Ground-state energy of a 6:1 mixture of point ions with Z = 1 and 2 in 2 dimensions

Classical point ions of the species P and Q, with charges Z = 1 and 2, fill a plane in the proportions 6:1. The pair energy is Z_i Z_j/r. A rigid background of charge density −1 neutralizes them, so a formula unit takes the area 8. Bound E₀, the infimum of the energy per formula unit P₆Q over all periodic arrangements, with any cell.

Bounds are rounded outwards (lower ones down, upper ones up). Gaps and other differences come from the printed bounds.

Write 1/r = ∫ exp(−τr²) dτ/√(πτ). Each Gaussian is nonnegative and so is its transform, so it contributes at least the larger of 0 and ½[8π/τ − 10], from the mean density and ΣZ² = 10, before the background removes the first term. They cross at τ = (4/5)π. Integrating gives Onsager's smearing bound, E₀ ≥ −2 × 10 × √(4/5) ≥ −17.889.

Neutral crystals can coexist as thick slabs, and their energies add. The table gives Ewald energies per particle. It has the pure crystals and the best compounds tried (overall or for this composition), whose free parameters are tuned within a range.
formula | structure type | if unmixed | change | value, at most
P | triangular | – | – | −1.9605157
Q | triangular | – | – | −5.5451760
PQ₂ | double rows (b/a = 4.32) | −4.3502892 | 0.0026 | −4.3476908
P₂Q | centred honeycomb | −3.1554025 | −0.0011 | −3.1565134
P₂Q | double rows (b/a = 2) | −3.1554025 | −0.00011 | −3.1555139
P₄Q | squares in squares | −2.6774478 | −0.00063 | −2.6780815
P₆Q | triangles in triangles | −2.4726100 | 0.12 | −2.3554524
The lowest combination with the right composition is 4 P + P₂Q, with E ≤ −17.3116. Here P₂Q is p6mm with a = 2.149, Q at (0, 0), P at (1/3, 2/3).

More generally, replace each pair energy by a smooth h_ij(r) that is no larger. If the matrix of Fourier transforms ĥ_ij(k) is positive semidefinite, the sum of h over all pairs and self-pairs is a sum of squares over k, so keeping k = 0 alone gives E₀ ≥ [Σ n_i n_j ∫(h_ij − v_ij)/8 − Σ n_i h_ii(0)]/2, where n = 6, 1 and v_ij is the true pair energy. A semidefinite program takes h_ij as a Gaussian-smoothed pair energy plus a polynomial in r² times a Gaussian, and interval arithmetic verifies it. Its dual is the relaxed optimum, a set of neighbour shells (uncertified, and counted only above 0.02 neighbours) that no crystal need have. The table has the nearest shell of each kind of pair. Gaps are relative to the size of the upper bound.
method | P around P | Q around P | Q around Q | lower bound | gap | seconds (per Gaussian width)
Gaussians | – | – | – | −17.889 | 3.3% | –
degree 3 | 5.4 at 1.09 | 1.15 at 1.34 | – | −17.3644 | 0.30% | 0.4
degree 7 | 4.6 at 1.08 | 1.23 at 1.29 | – | −17.3379 | 0.15% | 0.7
degree 15 | 4.61 at 1.08 | 1.2 at 1.28 | 2.56 at 2.84 | −17.3361 | 0.14% | 1.1
degree 25 | 4.61 at 1.09 | 1.2 at 1.28 | 1.48 at 2.67 | −17.3359 | 0.14% | 3.1
So −17.3359 ≤ E₀ ≤ −17.3116. For comparison, P has 6 P around P at 1.07; P₂Q has 3 P around P at 1.24, 3 Q around P at 1.24 and 6 Q around Q at 2.15.

Do the species mix? For one species with Z = 1 at density 1, the same method proves an energy ε of at least −1.9605158 per particle. By scaling, a fully separated state, whatever its crystals, has E ≥ Σ n Z^(3/2) ε ≥ −17.3083, and the pure crystals above give E ≤ −17.3082. The combination above is lower, so mixing saves between 0.0033 and 0.0277 per formula unit.